Two-electron density-matrix bounds for HSF⁺ with S–H at 1.7 Å, (9e, 7o)

The model geometry is Cs, with these bond lengths in Å: S–F 1.55; S–H 1.38. Angle: H–S–F 97°. From there S–H is set to 1.7 Å, the pieces moving rigidly. H is the Coulomb Hamiltonian of 9 electrons in the 7 natural orbitals of a ²A″ CASSCF/def2-SVP solution, with 8 inner orbitals (7 a′, 1 a″) kept full. This finite model is defined by its integrals in double precision, and its lower bounds say nothing about the continuum.

Orbitals (Cs labels; main atomic weights; outer means beyond the valence shells):
1 (a′): on S; S 3s 81%, S 3p 14%
2 (a″): F 2pπ
3 (a′): F 2p
4 (a′): σ(S–F); F 2p 71%, S 3p 27%
5 (a″): S 3pπ
6 (a′): σ*(S–F); S 3p 51%, F 2p 21%, non-valence 16%
7 (a′): outer F p

The determinant Φ with occupations |2222100⟩ and unpaired spins up lies at −496.9004 hartree. E is H's lowest doublet eigenvalue, in millihartree (mEh) from there, and −E will be called the correlation energy. How closely does each positivity condition bound E, and what does it forbid?

Energy bounds are rounded outwards (lower ones down, upper ones up). The gaps and percentages that follow come from the printed numbers, and are rounded down where marked ≥.

⟨H⟩ is linear in the one- and two-electron density matrices (the moments), so its minimum under conditions that every state obeys is a lower bound, here certified in interval arithmetic. The minimizing moments are called the optimum. With annihilators a, occupations n = a†a and their total N, ⟨B†B⟩ ≥ 0 for any linear combination B of monomials aa (D), a†a† (Q) or a†a (G). For aaa (T1) or a†aa (T2), the three-electron terms cancel in ⟨B†B + BB†⟩ ≥ 0. With S_z = S = 1/2, the sum rules are ⟨X(N↑ − 5)⟩ = ⟨X(N↓ − 4)⟩ = ⟨XS₊⟩ = 0 for X = 1 or a†a. They fix 10 ↑↑, 20 ↑↓ and 6 ↓↓ electron pairs, and 1, 6 and 3 hole pairs. The 923 distinct moments fill blocks of these sizes.
operators | A′ | A″
D, Q, ΔS_z = 0 | 29 | 20
D, Q, ΔS_z = ±1 | 11 | 10
G, ΔS_z = 0 | 58 | 40
G, ΔS_z = ±1 | 29 | 20
T1, ΔS_z = ±1/2 | 75 | 72
T1, ΔS_z = ±3/2 | 15 | 20
T2, ΔS_z = ±1/2 | 260 | 230
T2, ΔS_z = ±3/2 | 75 | 72

H couples Φ by V = 210 mEh to a function with occupations |2220120⟩ that lies Δ = 1766 above it, so those two alone reach about Δ/2 − √(V² + Δ²/4) = −25. Full CI (240 ²A″ functions) gives a state Ψ with the leading weights |2222100⟩ 0.970, |2220120⟩ 0.0094, |2211111⟩ 0.0069, |2121210⟩ 0.0067, |2202102⟩ 0.0029, |2112201⟩ 0.0016 and occupations 1.999, 1.990, 1.985, 1.966, 1.009, 0.036, 0.015. Ψ proves E ≤ −71.4448 and is numerically exact, so a lower bound's gap to that is its own slack. Among cheaper upper bounds, CISD (73 functions) gives −68.8, CISDT (170 functions) gives −70.28 and CISDTQ (231 functions) gives −71.388, with excitations counted by orbital occupations.

In the ladder, Pauli caps each spin orbital at one electron. An eigenvalue is the least value of a condition's mean square over B with coefficients of norm 1, and the last column has those below −10⁻⁵ of the next two conditions, at each optimum.
conditions | E ≥ | gap | gap over −E | seconds | eigenvalues
D | −7716 | 7644.5552 | 10700% | 0.3 | Q −3.5, G −16
D+Pauli | −6057 | 5985.5552 | 8378% | 0.4 | Q −1.0, G −6.6
DQ | −337 | 265.5552 | 372% | 0.5 | G −0.58, T1 −0.16
DG | −78.94 | 7.4952 | 10% | 0.7 | Q −0.014, T1 −0.0098
DQG | −73.94 | 2.4952 | 3.5% | 0.9 | T1 −0.0013, T2 −0.0020
DQG+T1 | −72.978 | 1.5332 | 2.1% | 1.1 | T2 −0.00071
DQG+T2 | −71.5780 | 0.1332 | 0.19% | 6.5 | –
DQG+T1+T2 | −71.5777 | 0.1329 | 0.19% | 7.2 | –

D alone lets orbital 1 [on S] hold 4.27 electrons, and Pauli closes 22% of the D gap.

The D+Pauli optimum violates Q, for example on orbital 1 [on S]. For B = a†₁↑a†₁↓, B†B = (1−n₁↑)(1−n₁↓) = 1 − n₁↑ − n₁↓ + n₁↑n₁↓ has the rounded mean 0.000 in Ψ, but −0.888 in that optimum. In all, Q closes 96% of the D+Pauli gap. Imposing this inequality alone gives E ≥ −5700, or 6.2% of the gain from Q.

The DQ optimum violates G, for example on orbitals 3 [F 2p], 4 [σ(S–F)], 6 [σ*(S–F)] and 7 [outer F p]. Take B₁ = a†₇↓a₃↓, B₂ = a†₃↑a₇↑ and B₃ = a†₄↓a₆↓.
rounded mean of | Ψ | DQ
B₁†B₁ = n₃↓(1−n₇↓) = n₃↓ − n₃↓n₇↓ | 0.992 | 0.934
B₂†B₂ = (1−n₃↑)n₇↑ = n₇↑ − n₃↑n₇↑ | 0.007 | 0.066
B₃†B₃ = (1−n₄↓)n₆↓ = n₆↓ − n₄↓n₆↓ | 0.016 | 0.065
B₁†B₂ = a†₃↓a₇↓a†₃↑a₇↑ = a†₃↑a†₃↓a₇↓a₇↑ | −0.054 | −0.250
B₁†B₃ = a†₃↓a₇↓a†₄↓a₆↓ = −a†₃↓a†₄↓a₇↓a₆↓ | −0.037 | −0.246
B₂†B₃ = a†₇↑a₃↑a†₄↓a₆↓ = −a†₄↓a†₇↑a₆↓a₃↑ | 0.007 | 0.000
For B = B₁ + 2B₂ + 2B₃, the last column gives ⟨B†B⟩ = 0.934 + 4×0.066 + 4×0.065 − 4×0.250 − 4×0.246 + 8×0.000 = −0.526, against 0.776 in Ψ. In all, G closes 99.1% of the DQ gap. Imposing this 3×3 block alone gives E ≥ −324, or 4.9% of the gain from G. All of G on these 4 orbitals gives E ≥ −190.8, or 56% of that gain.

The DG optimum violates Q, for example on orbitals 4 [σ(S–F)] and 6 [σ*(S–F)]. Take B₁ = a†₆↑a†₆↓ and B₂ = a†₄↑a†₄↓.
rounded mean of | Ψ | DG
B₁†B₁ = (1−n₆↑)(1−n₆↓) = 1 − n₆↑ − n₆↓ + n₆↑n₆↓ | 0.9749 | 0.9707
B₂†B₂ = (1−n₄↑)(1−n₄↓) = 1 − n₄↑ − n₄↓ + n₄↑n₄↓ | 0.0099 | 0.0082
B₁†B₂ = a₆↓a₆↑a†₄↑a†₄↓ = a†₄↑a†₄↓a₆↓a₆↑ | −0.0966 | −0.1048
In the last column the cross term's size exceeds the Cauchy–Schwarz limit √(0.9707×0.0082) = 0.0892. For B = B₁ + 7B₂, ⟨B†B⟩ = 0.9707 + 49×0.0082 − 14×0.1048 = −0.0947, against 0.1076 in Ψ. In all, Q closes 67% of the DG gap. Imposing this 2×2 block alone gives E ≥ −78.67, or 5.4% of the gain from Q. All of Q on these 2 orbitals gives E ≥ −78.27, or 13% of that gain.

The DQG optimum violates T1, for example on orbitals 3 [F 2p], 4 [σ(S–F)] and 7 [outer F p]. For B = a₇↓a₄↓a₃↓ (braces are anticommutators), {B†, B} = n₃↓n₄↓n₇↓ + (1−n₃↓)(1−n₄↓)(1−n₇↓) = 1 − n₃↓ − n₄↓ − n₇↓ + n₃↓n₄↓ + n₃↓n₇↓ + n₄↓n₇↓ has the mean 0.0001 in Ψ, but −0.0005 in that optimum. In all, T1 closes 39% of the DQG gap. Imposing this inequality alone gains next to nothing. All of T1 on these 3 orbitals gives E ≥ −73.89, or 5.2% of the gain from T1.

The DQG optimum violates T2, for example on orbitals 3 [F 2p], 5 [S 3pπ] and 7 [outer F p]. For B = a†₅↓a₇↑a₃↑, {B†, B} = n₃↑(1−n₅↓)n₇↑ + (1−n₃↑)n₅↓(1−n₇↑) = n₅↓ − n₃↑n₅↓ + n₃↑n₇↑ − n₅↓n₇↑ has the mean 0.0002 in Ψ, but −0.0006 in that optimum. In all, T2 closes 95% of the DQG gap. Imposing this inequality alone gives E ≥ −73.92, or 0.8% of the gain from T2. All of T2 on these 3 orbitals gives E ≥ −73.91, or 1.3% of that gain.

The DQG+T1 optimum violates T2, for example on orbitals 2 [F 2pπ], 4 [σ(S–F)], 5 [S 3pπ] and 6 [σ*(S–F)]. Take B₁ = a†₄↑a₆↓a₂↓ and B₂ = a†₂↑a₅↓a₂↓.
rounded mean of | Ψ | DQG+T1
{B₁†, B₁} = n₂↓(1−n₄↑)n₆↓ + (1−n₂↓)n₄↑(1−n₆↓) = n₄↑ − n₂↓n₄↑ + n₂↓n₆↓ − n₄↑n₆↓ | 0.01136 | 0.01186
{B₂†, B₂} = (1−n₂↑)n₂↓n₅↓ + n₂↑(1−n₂↓)(1−n₅↓) | 0.00017 | 0.00000
{B₁†, B₂} = −[n₂↓ + (1−n₂↓)]a†₂↑a†₆↓a₅↓a₄↑ = −a†₂↑a†₆↓a₅↓a₄↑ | 0.00106 | 0.00119
In the last column B₂ has a mean square of about zero, which by Cauchy–Schwarz leaves no room for such a cross term. For B = B₁ − 7B₂, ⟨B†B + BB†⟩ = 0.01186 + 49×0.00000 − 14×0.00119 = −0.00480, against 0.00485 in Ψ. In all, T2 closes 91% of the DQG+T1 gap. Imposing this 2×2 block alone gives E ≥ −72.972, or 0.4% of the gain from T2. All of T2 on these 4 orbitals gives E ≥ −72.957, or 1.5% of that gain.

The optima's moments, here and above, are uncertified. In this selection, n with no arrow counts both spins, and S is an orbital's spin.
rounded mean of | Ψ | DQG+T1+T2 | DQG+T1 | DQG | DQ
n₁ | 1.999 | 1.999 | 1.998 | 1.997 | 1.992
n₂ | 1.990 | 1.990 | 1.989 | 1.989 | 1.877
n₃ | 1.985 | 1.984 | 1.984 | 1.984 | 1.868
n₄ | 1.966 | 1.966 | 1.965 | 1.964 | 1.870
n₅ | 1.009 | 1.009 | 1.011 | 1.011 | 1.124
n₆ | 0.036 | 0.036 | 0.038 | 0.038 | 0.137
n₇ | 0.015 | 0.015 | 0.016 | 0.016 | 0.132
a†₆↑a†₆↓a₄↓a₄↑ | −0.097 | −0.097 | −0.099 | −0.099 | −0.243
a†₇↑a†₇↓a₃↓a₃↑ | −0.054 | −0.055 | −0.056 | −0.060 | −0.250
a†₆↑a†₆↓a₁↓a₁↑ | −0.020 | −0.020 | −0.023 | −0.027 | −0.036
S₄·S₆ | −0.010 | −0.010 | −0.010 | −0.010 | −0.001
S₃·S₇ | −0.006 | −0.006 | −0.007 | −0.006 | −0.002

So −71.5777 ≤ E ≤ −71.4448. CISD provably holds at least 68.8/73.94 ≥ 93.0% of the correlation energy by DQG, and 68.8/71.5777 ≥ 96.1% by DQG+T1+T2.